Several small T2′ blocks in place of one large one

Example 1: sulfur difluoride with its S–F3 bond stretched to 1.90 Å, in 6-31G

Sulfur difluoride (F₂S, SMILES FSF, with its heavy atoms numbered from the left), with its S–F3 bond stretched from 1.63 to 1.90 Å. Its nuclei are fixed at these points, in Å:
F1 0.646 −1.197 0
S −0.602 −0.144 0
F3 0.425 1.454 0
We keep 20 electrons in 24 localized RHF/6-31G orbitals, and freeze 14 core electrons. Filled in Hartree–Fock: 1 = s(F1), 2 = p(F1), 3 = pz(F1), 4 = σ(F1–S), 5 = s(S), 6 = pz(S), 7 = σ(S–F3), 8 = s(F3), 9 = pz(F3), 10 = p(F3). Empty: 11 = σ*(F1–S), 12 = σ*(S–F3). Outer (empty, and beyond the valence shells): 13–16 = s, px, py, pz on F1; 17–20 = s, px, py, pz on S; 21–24 = s, px, py, pz on F3.

H is the Hamiltonian in these orbitals, defined by its integrals rounded to doubles, and E₀ is its lowest singlet energy, in this finite basis and not the continuum. Energies are in millihartree, measured from the Hartree–Fock energy, rounded to −596.19543 hartree. Hartree–Fock means the solution that our iterations reach, which need not be the lowest. Bounds are proved, rounding errors included, and other numbers are only computed. The bounds are rounded outwards, and the windows between them come from the printed numbers. A solve can stop short of its optimum, usually by under 0.1 millihartree, so two solves of the same program can differ slightly.

A lower bound L comes from a semidefinite program that writes H − L as a sum of squares, plus terms that vanish at this electron number and spin. The P, Q and G conditions supply the squares O†O in which O is a sum of terms a_p a_q (P), of terms a†_p a†_q (Q), or of terms a†_p a_q and a constant (G). The T2′ condition supplies (C + u)†(C + u) + (C + v)(C + v)†, whose three-body parts cancel. Here C is a sum of cubic terms a†_p a_q a_r, and u and v are sums of single annihilators. We use the doublet part of T2′, in which C has spin ½ and is a sum of terms E_pq a_r, where E_pq = a†_p↑ a_q↑ + a†_p↓ a_q↓. The dual program minimizes the energy over one- and two-electron density matrices that give the vanishing terms a zero mean and no allowed square a negative one. No real state need have these relaxed density matrices. A square's mean is a quadratic form in its coefficients, so each condition says that this form's matrix has no negative eigenvalue. To write it, we normal-order the terms with respect to Hartree–Fock, and count distinct products of spin-orbital operators as orthonormal.

An upper bound comes from a trial state, for which we try two or more choices of orbitals and starting point, suggested by a rough solve with T2′, and keep the most promising. Apart from the bound, we compute the state's second-order perturbation correction, from a random sample of its terms if there are too many to sum.

A selected-CI trial state of about 500,000 determinants in localized orbitals gives E₀ ≤ −331.6, and second-order perturbation theory would lower its energy by 2.6. P, Q and G give E₀ ≥ −401.5, so the window between the bounds is 69.9 wide.

The whole T2′ matrix has rows for 24³ = 13824 index triples pqr. It gives E₀ ≥ −336.9, a window of 5.3. Diagonalizing a matrix costs the cube of its size, so it can be cheaper to impose positivity on several smaller blocks of it, which may overlap. Each C then holds the triples of one block, with u and v ranging over all orbitals. We count the cost as the sum of the cubes of the blocks' sizes, relative to 13824³. Some blocks are built from these groups of orbitals. A group's change in occupation is the sum of |occupation − Hartree–Fock occupation| over its orbitals.
group | orbitals | change in occupation in the trial state
filled(F1) | 1–3 | 0.055
σ(F1–S) | 4, 11 | 0.099
filled(S) | 5, 6 | 0.043
σ(S–F3) | 7, 12 | 0.187
filled(F3) | 8–10 | 0.053
outer(heavy atoms) | 13–24 | 0.115

We first compare some ways to form the blocks. For each block we give its number of triples, and its lowest eigenvalue at the relaxed density matrices of P, Q and G. Eigenvalues are in thousandths. A negative eigenvalue is a violation, and any above −0.05 is shown as 0.

(a) One block for each group, holding the triples with p in that group.
filled(F1): 1728, −3.8; σ(F1–S): 1152, −4.3; filled(S): 1152, −7.4; σ(S–F3): 1152, −4.3; filled(F3): 1728, −3.9; outer(heavy atoms): 6912, −6.7.
The cost is 0.13, and E₀ ≥ −388.8, a window of 57.2.

(b) One block for each group, holding the triples with q or r in that group.
filled(F1): 3240, −5.1; σ(F1–S): 2208, −13.2; filled(S): 2208, −7.2; σ(S–F3): 2208, −17.1; filled(F3): 3240, −4.8; outer(heavy atoms): 10368, −14.1.
The cost is 0.46, and E₀ ≥ −362.7, a window of 31.1.

(c) One block for each group, holding the triples with at least two indices in that group.
filled(F1): 594, −1.4; σ(F1–S): 272, 0; filled(S): 272, −2.5; σ(S–F3): 272, 0; filled(F3): 594, −1.4; outer(heavy atoms): 6912, −5.3.
The cost is 0.13, and E₀ ≥ −393.2, a window of 61.6.

(d) One block for each group, holding the triples with p and at least one of q and r in that group.
filled(F1): 405, −0.6; σ(F1–S): 184, 0; filled(S): 184, −1.8; σ(S–F3): 184, 0; filled(F3): 405, −0.5; outer(heavy atoms): 5184, −3.3.
The cost is 0.053, and E₀ ≥ −397.6, a window of 66.0.

(e) One block for each group, holding the triples with both q and r in that group.
filled(F1): 216, −0.3; σ(F1–S): 96, 0; filled(S): 96, −0.7; σ(S–F3): 96, 0; filled(F3): 216, −0.1; outer(heavy atoms): 3456, −1.8.
The cost is 0.016, and E₀ ≥ −401.1, a window of 69.5.

(f) One block for each group, holding the triples with one of q and r in that group and the other occupied.
filled(F1): 1224, −2.8; σ(F1–S): 936, −8.8; filled(S): 864, −3.0; σ(S–F3): 936, −9.6; filled(F3): 1224, −2.7; outer(heavy atoms): 5760, −5.7.
The cost is 0.075, and E₀ ≥ −385.4, a window of 53.8.

Of those with at least four blocks and a cost under 0.2, (f) is the best, so we start from it and merge blocks. Each round tries several pairs, and keeps the merger that gains most. The tables give the merged block's lowest and fifth-lowest eigenvalues, at the relaxed density matrices before the merger. A round's candidates are the mergers that keep the cost under 0.8. If there are more than ten, we find the five lowest eigenvalues for each, and try the seven with the lowest sum and three others at random. We stop once we have 96% of the whole matrix's gain, or when a round has fewer than two candidates.

Round 1, with the blocks B1 = filled(F1), B2 = σ(F1–S), B3 = filled(S), B4 = σ(S–F3), B5 = filled(F3) and B6 = outer(heavy atoms). We try 10 of the 15 candidates.
merger | triples | lowest eigenvalue | fifth
B1+B4 | 2016 | −3.7 | −1.4
B1+B6 | 6984 | −3.0 | −1.9
B2+B3 | 1704 | −6.2 | −1.9
B2+B4 | 1824 | −3.9 | −1.7
B2+B6 | 6696 | −4.6 | −2.9
B3+B4 | 1704 | −3.9 | −2.2
B3+B6 | 6624 | −5.0 | −2.5
B4+B5 | 2016 | −2.9 | −1.3
B4+B6 | 6696 | −4.9 | −3.0
B5+B6 | 6984 | −2.5 | −2.0
Gains (here and below, from the unrounded bounds), largest first: B4+B6 9.1, B2+B6 8.0, B3+B6 6.6, B1+B6 6.3, B5+B6 5.8, B4+B5 4.9, B3+B4 2.8, B2+B3 2.7, B1+B4 1.9, B2+B4 1.9.
With B4+B6 the cost is 0.12, and E₀ ≥ −376.4, a window of 44.8.

Round 2, with the blocks B1 = filled(F1), B2 = σ(F1–S), B3 = filled(S), B4 = σ(S–F3) + outer(heavy atoms) and B5 = filled(F3).
merger | triples | lowest eigenvalue | fifth
B1+B2 | 2016 | −3.3 | −1.0
B1+B3 | 1800 | −2.3 | −0.4
B1+B4 | 7776 | −3.3 | −1.8
B1+B5 | 2016 | −0.6 | −0.1
B2+B3 | 1704 | −5.3 | −1.3
B2+B4 | 7584 | −5.7 | −3.2
B2+B5 | 2016 | −2.2 | −0.7
B3+B4 | 7464 | −3.8 | −2.5
B3+B5 | 1800 | −2.0 | −0.4
B4+B5 | 7776 | −2.1 | −1.6
Gains, largest first: B2+B4 10.4, B3+B4 7.8, B4+B5 7.6, B1+B4 7.2, B1+B2 4.4, B1+B3 2.6, B2+B3 2.3, B3+B5 1.7, B2+B5 0.92, B1+B5 0.35.
With B2+B4 the cost is 0.17, and E₀ ≥ −366.0, a window of 34.4.

Round 3, with the blocks B1 = filled(F1), B2 = σ(F1–S) + σ(S–F3) + outer(heavy atoms), B3 = filled(S) and B4 = filled(F3).
merger | triples | lowest eigenvalue | fifth
B1+B2 | 8520 | −2.2 | −1.5
B1+B3 | 1800 | −1.5 | −0.2
B1+B4 | 2016 | −0.3 | −0.1
B2+B3 | 8256 | −4.9 | −1.8
B2+B4 | 8520 | −2.1 | −1.4
B3+B4 | 1800 | −1.5 | −0.3
Gains, largest first: B1+B2 7.6, B2+B3 7.5, B2+B4 7.1, B1+B3 2.0, B3+B4 1.4, B1+B4 0.26.
With B1+B2 the cost is 0.24, and E₀ ≥ −358.4, a window of 26.8.

Round 4, with the blocks B1 = filled(F1) + σ(F1–S) + σ(S–F3) + outer(heavy atoms), B2 = filled(S) and B3 = filled(F3).
merger | triples | lowest eigenvalue | fifth
B1+B2 | 8904 | −4.1 | −1.4
B1+B3 | 9024 | −1.7 | −1.1
B2+B3 | 1800 | −1.3 | −0.2
Gains, largest first: B1+B3 6.7, B1+B2 6.2, B2+B3 1.3.
With B1+B3 the cost is 0.28, and E₀ ≥ −351.6, a window of 20.0.

Leaving aside the mergers that we didn't keep, the choices that nothing as cheap beats are, in order of cost, (e), (d), (f), round 1, round 2, round 3, round 4 and the whole matrix, whose cost is 1.

Example 2: BeF⁻ at 2.40 Å (singlet), in cc-pVDZ

The definitions and methods carry over from above, with every symbol now referring to this example.

BeF⁻, with its nuclei 2.40 Å apart along z. We keep 10 electrons in 26 localized RHF/cc-pVDZ orbitals, and freeze 4 core electrons. Filled in Hartree–Fock: 1 = s(Be), 2 = s(F), 3 = px(F), 4 = py(F), 5 = pz(F). Empty: 6 = px(Be), 7 = py(Be), 8 = sp(Be). Outer (empty, and beyond the valence shells): 9–17 = s, px, py, pz, dxy, dyz, dz², dxz, dx²−y² on Be; 18–26 = s, px, py, pz, dxy, dyz, dz², dxz, dx²−y² on F.

Energies are in millihartree, measured from the Hartree–Fock energy, rounded to −114.00922 hartree.

A selected-CI trial state of about 500,000 determinants in localized orbitals gives E₀ ≤ −251.7, and second-order perturbation theory would lower its energy by 0.26. P, Q and G give E₀ ≥ −300.0, so the window between the bounds is 48.3 wide.

The whole T2′ matrix has rows for 26³ = 17576 index triples pqr. It gives E₀ ≥ −254.1, a window of 2.4. We count the cost as the sum of the cubes of the blocks' sizes, relative to 17576³. Some blocks are built from these groups of orbitals.
group | orbitals | change in occupation in the trial state
s(Be) | 1 | 0.159
filled(F) | 2–5 | 0.122
empty(Be) | 6–8 | 0.187
outer(Be) | 9–17 | 0.025
outer(F) | 18–26 | 0.070

In a pattern such as o†oe, the letters say whether p, q and r are occupied (o) or empty (e) in Hartree–Fock, with q and r in either order, and ∗ is any orbital.

(a) One block for each group, holding the triples with p in that group.
s(Be): 676, −14.5; filled(F): 2704, −8.0; empty(Be): 2028, −4.0; outer(Be): 6084, −0.2; outer(F): 6084, −2.5.
The cost is 0.088, and E₀ ≥ −284.3, a window of 32.6.

(b) One block for each group, holding the triples with any index in that group.
s(Be): 1951, −46.4; filled(F): 6928, −14.8; empty(Be): 5409, −22.8; outer(Be): 12663, −4.1; outer(F): 12663, −8.4.
The cost is 0.84, and E₀ ≥ −257.3, a window of 5.6.

(c) One block for each group, holding the triples with at least two indices in that group.
s(Be): 76, 0; filled(F): 1120, −2.2; empty(Be): 648, −4.3; outer(Be): 4860, 0; outer(F): 4860, −4.3.
The cost is 0.043, and E₀ ≥ −276.1, a window of 24.4.

(d) One block for each group, holding the triples with both q and r in that group.
s(Be): 26, 0; filled(F): 416, −2.0; empty(Be): 234, −0.2; outer(Be): 2106, 0; outer(F): 2106, −3.5.
The cost is 0.0035, and E₀ ≥ −280.2, a window of 28.5.

(e) One block for each group, holding the triples with one of q and r in that group and the other occupied.
s(Be): 234, −1.0; filled(F): 624, −2.6; empty(Be): 780, −2.9; outer(Be): 2340, 0; outer(F): 2340, −2.6.
The cost is 0.0049, and E₀ ≥ −276.6, a window of 24.9.

(f) One block for occupied p and one for empty p.
o†∗∗: 3380, −42.5; e†∗∗: 14196, −10.6.
The cost is 0.53, and E₀ ≥ −265.6, a window of 13.9.

Of those with at least four blocks and a cost under 0.2, (c) is the best, so we start from it and merge blocks.

Round 1, with the blocks B1 = s(Be), B2 = filled(F), B3 = empty(Be), B4 = outer(Be) and B5 = outer(F).
merger | triples | lowest eigenvalue | fifth
B1+B2 | 1196 | −5.5 | −0.6
B1+B3 | 724 | −5.7 | −2.9
B1+B4 | 4936 | 0 | 0
B1+B5 | 4936 | −0.5 | 0
B2+B3 | 1768 | −17.7 | −1.7
B2+B4 | 5980 | −0.6 | −0.3
B2+B5 | 5980 | −2.2 | −1.0
B3+B4 | 5508 | −5.6 | −0.3
B3+B5 | 5508 | −6.2 | −0.3
B4+B5 | 9720 | −0.7 | −0.1
Gains (here and below, from the unrounded bounds), largest first: B2+B5 6.9, B2+B3 2.0, B3+B4 1.3, B2+B4 1.1, B3+B5 1.1, B1+B2 1.0, B4+B5 0.52, B1+B3 0.31, B1+B5 0.11, B1+B4 0.00.
With B2+B5 the cost is 0.061, and E₀ ≥ −269.2, a window of 17.5.

Round 2, with the blocks B1 = s(Be), B2 = filled(F) + outer(F), B3 = empty(Be) and B4 = outer(Be).
merger | triples | lowest eigenvalue | fifth
B1+B2 | 6056 | −5.5 | −0.5
B1+B3 | 724 | −3.8 | −1.2
B1+B4 | 4936 | 0 | 0
B2+B3 | 6628 | −17.1 | −2.7
B2+B4 | 10840 | −0.7 | −0.5
B3+B4 | 5508 | −5.5 | −0.4
Gains, largest first: B2+B3 3.4, B2+B4 1.9, B1+B2 1.8, B3+B4 1.3, B1+B3 0.15, B1+B4 0.01.
With B2+B3 the cost is 0.075, and E₀ ≥ −265.8, a window of 14.1.

Round 3, with the blocks B1 = s(Be), B2 = filled(F) + empty(Be) + outer(F) and B3 = outer(Be).
merger | triples | lowest eigenvalue | fifth
B1+B2 | 6704 | −1.8 | −0.4
B1+B3 | 4936 | −0.1 | 0
B2+B3 | 11488 | −2.5 | −0.6
Gains, largest first: B2+B3 3.3, B1+B2 1.5, B1+B3 0.00.
With B2+B3 the cost is 0.28, and E₀ ≥ −262.5, a window of 10.8.

Leaving aside the mergers that we didn't keep, the choices that nothing as cheap beats are, in order of cost, (d), (e), (c), round 1, round 2, round 3, (b) and the whole matrix, whose cost is 1.

Example 3: hydrogen peroxide, in 6-31G

The definitions and methods carry over from above, with every symbol now referring to this example.

Hydrogen peroxide (H₂O₂, SMILES OO, with its heavy atoms numbered from the left). Its nuclei are fixed at these points, in Å:
O1 0.144 0.696 0
O2 −0.144 −0.696 0
H3 −0.739 1.085 0
H4 0.739 −1.085 0
We keep 14 electrons in 20 localized RHF/6-31G orbitals, and freeze 4 core electrons. Filled in Hartree–Fock: 1 = sp(O1), 2 = pz(O1), 3 = σ(O1–O2), 4 = σ(O1–H3), 5 = sp(O2), 6 = pz(O2), 7 = σ(O2–H4). Empty: 8 = σ*(O1–O2), 9 = σ*(O1–H3), 10 = σ*(O2–H4). Outer (empty, and beyond the valence shells): 11–14 = s, px, py, pz on O1; 15–18 = s, px, py, pz on O2; 19 = s on H3; 20 = s on H4.

Energies are in millihartree, measured from the Hartree–Fock energy, rounded to −150.70875 hartree.

A selected-CI trial state of about 1 million determinants in localized orbitals gives E₀ ≤ −265.5, and second-order perturbation theory would lower its energy by 0.29. P, Q and G give E₀ ≥ −315.8, so the window between the bounds is 50.3 wide.

The whole T2′ matrix has rows for 20³ = 8000 index triples pqr. It gives E₀ ≥ −267.3, a window of 1.8. We count the cost as the sum of the cubes of the blocks' sizes, relative to 8000³. Some blocks are built from these groups of orbitals.
group | orbitals | change in occupation in the trial state
filled(O1) | 1, 2 | 0.041
σ(O1–O2) | 3, 8 | 0.134
O–H bonds | 4, 7, 9, 10 | 0.104
filled(O2) | 5, 6 | 0.041
outer(O) | 11–18 | 0.076
outer(H) | 19, 20 | 0.004

In a pattern such as o†oe, the letters say whether p, q and r are occupied (o) or empty (e) in Hartree–Fock, with q and r in either order, and ∗ is any orbital.

(a) One block for each group, holding the triples with p in that group.
filled(O1): 800, −3.0; σ(O1–O2): 800, −4.8; O–H bonds: 1600, −5.5; filled(O2): 800, −3.0; outer(O): 3200, −3.0; outer(H): 800, −0.5.
The cost is 0.076, and E₀ ≥ −307.6, a window of 42.1.

(b) One block for each group, holding the triples with at least two indices in that group.
filled(O1): 224, 0; σ(O1–O2): 224, −0.5; O–H bonds: 832, −3.2; filled(O2): 224, 0; outer(O): 2816, −3.0; outer(H): 224, 0.
The cost is 0.045, and E₀ ≥ −313.5, a window of 48.0.

(c) One block for each group, holding the triples with p and at least one of q and r in that group.
filled(O1): 152, 0; σ(O1–O2): 152, −0.3; O–H bonds: 576, −2.2; filled(O2): 152, 0; outer(O): 2048, −2.1; outer(H): 152, 0.
The cost is 0.017, and E₀ ≥ −314.9, a window of 49.4.

(d) One block for each group, holding the triples with both q and r in that group.
filled(O1): 80, 0; σ(O1–O2): 80, 0; O–H bonds: 320, −1.3; filled(O2): 80, 0; outer(O): 1280, −0.1; outer(H): 80, 0.
The cost is 0.0042, and E₀ ≥ −315.6, a window of 50.1.

(e) One block for each number of occupied orbitals among q and r.
∗†oo: 980, −10.0; ∗†oe: 3640, −6.8; ∗†ee: 3380, −11.9.
The cost is 0.17, and E₀ ≥ −284.7, a window of 19.2.

(f) One block for occupied p and one for empty p.
o†∗∗: 2800, −15.5; e†∗∗: 5200, −16.5.
The cost is 0.32, and E₀ ≥ −276.8, a window of 11.3.

Of those with at least four blocks and a cost under 0.2, (a) is the best, so we start from it and merge blocks.

Round 1, with the blocks B1 = filled(O1), B2 = σ(O1–O2), B3 = O–H bonds, B4 = filled(O2), B5 = outer(O) and B6 = outer(H). We try 10 of the 15 candidates.
merger | triples | lowest eigenvalue | fifth
B1+B2 | 1600 | −3.7 | −1.3
B1+B3 | 2400 | −4.1 | −1.6
B1+B5 | 4000 | −3.4 | −1.9
B2+B3 | 2400 | −3.3 | −2.1
B2+B5 | 4000 | −3.1 | −2.3
B3+B4 | 2400 | −4.1 | −1.6
B3+B5 | 4800 | −2.4 | −1.9
B3+B6 | 2400 | −0.9 | −0.6
B4+B5 | 4000 | −3.4 | −1.9
B5+B6 | 4000 | −0.7 | −0.3
Gains (here and below, from the unrounded bounds), largest first: B3+B5 10.7, B2+B5 9.2, B2+B3 5.7, B1+B5 5.4, B4+B5 5.4, B1+B3 3.9, B3+B4 3.9, B1+B2 2.6, B3+B6 1.4, B5+B6 0.79.
With B3+B5 the cost is 0.22, and E₀ ≥ −296.9, a window of 31.4.

Round 2, with the blocks B1 = filled(O1), B2 = σ(O1–O2), B3 = O–H bonds + outer(O), B4 = filled(O2) and B5 = outer(H).
merger | triples | lowest eigenvalue | fifth
B1+B2 | 1600 | −3.1 | −0.9
B1+B3 | 5600 | −3.8 | −2.2
B1+B4 | 1600 | −2.6 | −0.5
B1+B5 | 1600 | −0.8 | 0
B2+B3 | 5600 | −7.4 | −3.0
B2+B4 | 1600 | −3.1 | −0.9
B2+B5 | 1600 | −0.6 | −0.2
B3+B4 | 5600 | −3.8 | −2.2
B3+B5 | 5600 | −0.9 | −0.6
B4+B5 | 1600 | −0.8 | 0
Gains, largest first: B2+B3 17.3, B1+B3 7.6, B3+B4 7.6, B3+B5 2.5, B1+B2 1.6, B2+B4 1.6, B1+B4 0.40, B1+B5 0.12, B4+B5 0.12, B2+B5 0.10.
With B2+B3 the cost is 0.35, and E₀ ≥ −279.6, a window of 14.1.

Round 3, with the blocks B1 = filled(O1), B2 = σ(O1–O2) + O–H bonds + outer(O), B3 = filled(O2) and B4 = outer(H).
merger | triples | lowest eigenvalue | fifth
B1+B2 | 6400 | −2.9 | −1.4
B1+B3 | 1600 | −0.9 | 0
B1+B4 | 1600 | −0.4 | 0
B2+B3 | 6400 | −2.9 | −1.4
B2+B4 | 6400 | −1.3 | −0.5
B3+B4 | 1600 | −0.4 | 0
Gains, largest first: B1+B2 5.7, B2+B3 5.7, B2+B4 3.8, B1+B3 0.01, B1+B4 0.01, B3+B4 0.01.
With B1+B2 the cost is 0.51, and E₀ ≥ −274.0, a window of 8.5.

Round 4, with the blocks B1 = filled(O1) + σ(O1–O2) + O–H bonds + outer(O), B2 = filled(O2) and B3 = outer(H).
merger | triples | lowest eigenvalue | fifth
B1+B2 | 7200 | −2.3 | −1.0
B1+B3 | 7200 | −1.0 | −0.4
B2+B3 | 1600 | −0.1 | 0
Gains, largest first: B1+B2 5.1, B1+B3 3.9, B2+B3 0.01.
With B1+B2 the cost is 0.73, and E₀ ≥ −268.9, a window of 3.4.

Leaving aside the mergers that we didn't keep, the choices that nothing as cheap beats are, in order of cost, (d), (c), (b), (a), (e), (f), round 3, round 4 and the whole matrix, whose cost is 1.

Example 4: BeAs⁺ at 3.15 Å (singlet), in 6-31G

The definitions and methods carry over from above, with every symbol now referring to this example.

BeAs⁺, with its nuclei 3.15 Å apart along z. We keep 6 electrons in 21 localized RHF/6-31G orbitals, and freeze 30 core electrons. Filled in Hartree–Fock: 1 = σ(Be–As), 2 = s(As), 3 = px(As). Empty: 4 = pz(Be), 5 = py(Be), 6 = px(Be), 7 = σ*(Be–As), 8 = py(As). Outer (empty, and beyond the valence shells): 9–12 = s, px, py, pz on Be; 13–21 = s, px, py, pz, dxy, dyz, dz², dxz, dx²−y² on As.

Energies are in millihartree, measured from the Hartree–Fock energy, rounded to −2248.05982 hartree.

A selected-CI trial state of about 100,000 determinants in localized orbitals gives E₀ ≤ −89.3, and second-order perturbation theory would lower its energy by less than 0.01. P, Q and G give E₀ ≥ −109.2, so the window between the bounds is 19.9 wide.

The whole T2′ matrix has rows for 21³ = 9261 index triples pqr. It gives E₀ ≥ −92.0, a window of 2.7. We count the cost as the sum of the cubes of the blocks' sizes, relative to 9261³. Some blocks are built from these groups of orbitals.
group | orbitals | change in occupation in the trial state
σ(Be–As) | 1, 7 | 0.297
filled(As) | 2, 3 | 1.021
empty(Be) | 4–6 | 0.121
py(As) | 8 | 0.948
outer(Be) | 9–12 | 0.005
outer(As) | 13–21 | 0.022

In a pattern such as o†oe, the letters say whether p, q and r are occupied (o) or empty (e) in Hartree–Fock, with q and r in either order, and ∗ is any orbital.

(a) One block for each group, holding the triples with p in that group.
σ(Be–As): 882, −23.6; filled(As): 882, −10.0; empty(Be): 1323, −2.3; py(As): 441, 0; outer(Be): 1764, 0; outer(As): 3969, −1.2.
The cost is 0.090, and E₀ ≥ −107.0, a window of 17.7.

(b) One block for each group, holding the triples with q or r in that group.
σ(Be–As): 1680, −21.2; filled(As): 1680, −9.7; empty(Be): 2457, −3.9; py(As): 861, −6.0; outer(Be): 3192, −0.1; outer(As): 6237, −1.4.
The cost is 0.38, and E₀ ≥ −100.7, a window of 11.4.

(c) One block for each group, holding the triples with any index in that group.
σ(Be–As): 2402, −46.5; filled(As): 2402, −15.1; empty(Be): 3429, −8.0; py(As): 1261, −10.8; outer(Be): 4348, −0.8; outer(As): 7533, −3.5.
The cost is 0.73, and E₀ ≥ −96.5, a window of 7.2.

(d) One block for each group, holding the triples with both q and r in that group.
σ(Be–As): 84, 0; filled(As): 84, −3.4; empty(Be): 189, 0; py(As): 21, 0; outer(Be): 336, 0; outer(As): 1701, 0.
The cost is 0.0063, and E₀ ≥ −109.2, a window of 19.9.

(e) One block for each group, holding the triples with one of q and r in that group and the other occupied.
σ(Be–As): 231, −5.2; filled(As): 168, −6.2; empty(Be): 378, −0.3; py(As): 126, −4.5; outer(Be): 504, 0; outer(As): 1134, −0.1.
The cost is 0.0021, and E₀ ≥ −108.2, a window of 18.9.

(f) One block for occupied p and one for empty p.
o†∗∗: 1323, −16.6; e†∗∗: 7938, −11.0.
The cost is 0.63, and E₀ ≥ −101.5, a window of 12.2.

Of those with at least four blocks and a cost under 0.2, (a) is the best, so we start from it and merge blocks.

Round 1, with the blocks B1 = σ(Be–As), B2 = filled(As), B3 = empty(Be), B4 = py(As), B5 = outer(Be) and B6 = outer(As). We try 10 of the 15 candidates.
merger | triples | lowest eigenvalue | fifth
B1+B2 | 1764 | −11.8 | −3.0
B1+B3 | 2205 | −11.2 | −3.4
B1+B5 | 2646 | −1.0 | −0.1
B1+B6 | 4851 | −3.5 | −0.7
B2+B3 | 2205 | −5.5 | −2.2
B2+B4 | 1323 | −4.7 | −0.3
B2+B6 | 4851 | −3.9 | −1.5
B3+B4 | 1764 | −3.2 | −1.0
B4+B5 | 2205 | 0 | 0
B4+B6 | 4410 | −0.6 | −0.1
Gains (here and below, from the unrounded bounds), largest first: B1+B2 3.5, B1+B3 2.9, B2+B6 2.9, B2+B3 1.6, B1+B6 1.3, B2+B4 0.96, B1+B5 0.29, B4+B6 0.25, B3+B4 0.07, B4+B5 0.01.
With B1+B2 the cost is 0.096, and E₀ ≥ −103.5, a window of 14.2.

Round 2, with the blocks B1 = σ(Be–As) + filled(As), B2 = empty(Be), B3 = py(As), B4 = outer(Be) and B5 = outer(As).
merger | triples | lowest eigenvalue | fifth
B1+B2 | 3087 | −10.9 | −4.8
B1+B3 | 2205 | −15.8 | −1.9
B1+B4 | 3528 | −0.9 | −0.5
B1+B5 | 5733 | −3.4 | −2.2
B2+B3 | 1764 | −2.8 | −1.1
B2+B4 | 3087 | −0.4 | −0.2
B2+B5 | 5292 | −1.0 | −0.5
B3+B4 | 2205 | 0 | 0
B3+B5 | 4410 | −0.6 | −0.1
B4+B5 | 5733 | −0.2 | −0.1
Gains, largest first: B1+B2 4.3, B1+B5 3.5, B1+B3 2.9, B1+B4 0.59, B2+B5 0.30, B3+B5 0.26, B4+B5 0.09, B2+B3 0.04, B2+B4 0.01, B3+B4 0.01.
With B1+B2 the cost is 0.12, and E₀ ≥ −99.2, a window of 9.9.

Round 3, with the blocks B1 = σ(Be–As) + filled(As) + empty(Be), B2 = py(As), B3 = outer(Be) and B4 = outer(As).
merger | triples | lowest eigenvalue | fifth
B1+B2 | 3528 | −4.5 | −1.6
B1+B3 | 4851 | −0.9 | −0.4
B1+B4 | 7056 | −3.1 | −2.0
B2+B3 | 2205 | 0 | 0
B2+B4 | 4410 | −0.6 | −0.1
B3+B4 | 5733 | −0.1 | 0
Gains, largest first: B1+B4 5.2, B1+B2 2.1, B1+B3 0.89, B2+B4 0.24, B3+B4 0.04, B2+B3 0.01.
With B1+B4 the cost is 0.45, and E₀ ≥ −94.0, a window of 4.7.

Round 4, with the blocks B1 = σ(Be–As) + filled(As) + empty(Be) + outer(As), B2 = py(As) and B3 = outer(Be).
merger | triples | lowest eigenvalue | fifth
B1+B2 | 7497 | −1.7 | −0.6
B2+B3 | 2205 | 0 | 0
Gains, largest first: B1+B2 1.5, B2+B3 0.00.
With B1+B2 the cost is 0.54, and E₀ ≥ −92.5, a window of 3.2.

Leaving aside the mergers that we didn't keep, the choices that nothing as cheap beats are, in order of cost, (e), (a), round 1, round 2, round 3, round 4 and the whole matrix, whose cost is 1.